A Schur complement for the Ising model in a tilted field on an open chain of three sites

The bonds ⟨ij⟩ are 1–2, 2–3. With Pauli matrices, H = Σ J ZᵢZⱼ − Σ h Xᵢ − Σ b Zᵢ. Enclose the lowest eigenvalue E₀ for
  (a) J = −1; h = 2; b = 2
  (b) J = 1; h = 3; b = 1
  (c) J = −2; h = 1; b = 2

Bounds, including intermediate ones, are rounded outwards (lower ones down, upper ones up). Percentages come from the rounded numbers as printed.

(a) No off-diagonal element is positive, so by Perron–Frobenius some ground state is nonnegative and has every symmetry. Up to the site permutation (1 3), the amplitudes (with their weights) are ψ₁ on ↑↑↑ (1), ψ₂ on ↓↑↑ (2), ψ₃ on ↑↓↑ (1), ψ₄ on ↓↓↑ (2), ψ₅ on ↓↑↓ (1), ψ₆ on ↓↓↓ (1). The weight w counts the configurations that share an amplitude. H is symmetric for the squared norm Σ wψ², and ⟨H⟩ = Σ wψ(Hψ)/Σ wψ². On the amplitudes, H acts as
  (Hψ)₁ = −8ψ₁ − 4ψ₂ − 2ψ₃
  (Hψ)₂ = −2ψ₁ − 2ψ₂ − 2ψ₄ − 2ψ₅
  (Hψ)₃ = −2ψ₁ − 4ψ₄
  (Hψ)₄ = −2ψ₂ − 2ψ₃ + 2ψ₄ − 2ψ₆
  (Hψ)₅ = −4ψ₂ + 4ψ₅ − 2ψ₆
  (Hψ)₆ = −4ψ₄ − 2ψ₅ + 4ψ₆

Single out ψ₁, which has the lowest diagonal entry. Call its index a, and write Hₐₖ for the coefficient of ψₖ in (Hψ)ₐ. The block Q of the other amplitudes has no positive off-diagonal element. So for any positive vector u, it exceeds the diagonal matrix of the ratios dₖ = (Qu)ₖ/uₖ by a sum of squares. Eliminating those amplitudes then proves H ≥ E, if E is below every dₖ and Σₖ HₐₖHₖₐ/(dₖ − E) ≤ Hₐₐ − E. With u = (1, …, 1) the ratios are −6, −4, −4, −2, −2, and E = −10.44 passes:
  8/(−6 + 10.44) + 4/(−4 + 10.44) ≤ 2.4230 ≤ −8 + 10.44 = 2.44.

With u = (2, 2, 1, 1, 1) the ratios are −4, −2, −8, −6, −2, and E = −9.88 passes:
  8/(−4 + 9.88) + 4/(−2 + 9.88) ≤ 1.8682 ≤ −8 + 9.88 = 1.88.

For an upper bound, ψ = (19, 6, 5, 2, 2, 1) has Hψ = (−186, −58, −46, −20, −18, −8) and ⟨H⟩ = (−3534 − 696 − 230 − 80 − 36 − 8)/(361 + 72 + 25 + 8 + 4 + 1) = −1528/157 ≤ −9.7324. Second-order perturbation theory, Hₐₐ − Σₖ HₐₖHₖₐ/(Hₖₖ − Hₐₐ), gives −8 − 4/3 − 1/2 ≈ −9.833, within the bounds.

Hence −9.88 ≤ E₀ ≤ −9.7324, a gap of 8.5% of the trial energy's depth below the best unsymmetrized configuration (at −8). Numerically (uncertified) E₀ ≈ −9.7354, so the lower bound has 98% of the slack.

(b) Now
  (Hψ)₁ = −ψ₁ − 6ψ₂ − 3ψ₃
  (Hψ)₂ = −3ψ₁ − ψ₂ − 3ψ₄ − 3ψ₅
  (Hψ)₃ = −3ψ₁ − 3ψ₃ − 6ψ₄
  (Hψ)₄ = −3ψ₂ − 3ψ₃ + ψ₄ − 3ψ₆
  (Hψ)₅ = −6ψ₂ − ψ₅ − 3ψ₆
  (Hψ)₆ = −6ψ₄ − 3ψ₅ + 5ψ₆

Single out ψ₃. With u = (33, 29, 23, 26, 15) the ratios are −69/11, −275/29, −109/23, −245/26, −47/5, and E = −9.53 passes:
  9/(−69/11 + 9.53) + 18/(−109/23 + 9.53) ≤ 6.5202 ≤ −3 + 9.53 = 6.53.

For an upper bound, ψ = (9, 8, 10, 6, 7, 4) has Hψ = (−87, −74, −93, −60, −67, −37) and ⟨H⟩ = (−783 − 1184 − 930 − 720 − 469 − 148)/(81 + 128 + 100 + 72 + 49 + 16) = −2117/223 ≤ −9.4932. Second-order perturbation theory gives −3 − 9/2 − 9/2 = −12, provably too low.

Hence −9.53 ≤ E₀ ≤ −9.4932, a gap of 0.57% of the trial energy's depth below the best unsymmetrized configuration (at −3). Numerically E₀ ≈ −9.4981, so the lower bound has 87% of the slack.

(c) Now
  (Hψ)₁ = −10ψ₁ − 2ψ₂ − ψ₃
  (Hψ)₂ = −ψ₁ − 2ψ₂ − ψ₄ − ψ₅
  (Hψ)₃ = −ψ₁ + 2ψ₃ − 2ψ₄
  (Hψ)₄ = −ψ₂ − ψ₃ + 2ψ₄ − ψ₆
  (Hψ)₅ = −2ψ₂ + 6ψ₅ − ψ₆
  (Hψ)₆ = −2ψ₄ − ψ₅ + 2ψ₆

Single out ψ₁. With u = (1, …, 1) the ratios are −4, 0, −1, 3, −1, and E = −10.41 passes:
  2/(−4 + 10.41) + 1/(0 + 10.41) ≤ 0.4081 ≤ −10 + 10.41 = 0.41.

With u = (4, 3, 1, 1, 1) the ratios are −5/2, 4/3, −6, −3, −1, and E = −10.35 passes:
  2/(−5/2 + 10.35) + 1/(4/3 + 10.35) ≤ 0.3404 ≤ −10 + 10.35 = 0.35.

For an upper bound, ψ = (25, 3, 2, 0, 0, 0) has Hψ = (−258, −31, −21, −5, −6, 0) and ⟨H⟩ = (−6450 − 186 − 42)/(625 + 18 + 4) = −6678/647 ≤ −10.3214. Second-order perturbation theory gives −10 − 1/4 − 1/12 ≈ −10.333, within the bounds.

Hence −10.35 ≤ E₀ ≤ −10.3214, a gap of 8.9% of the trial energy's depth below the best unsymmetrized configuration (at −10). Numerically E₀ ≈ −10.3317, so the lower bound has 64% of the slack.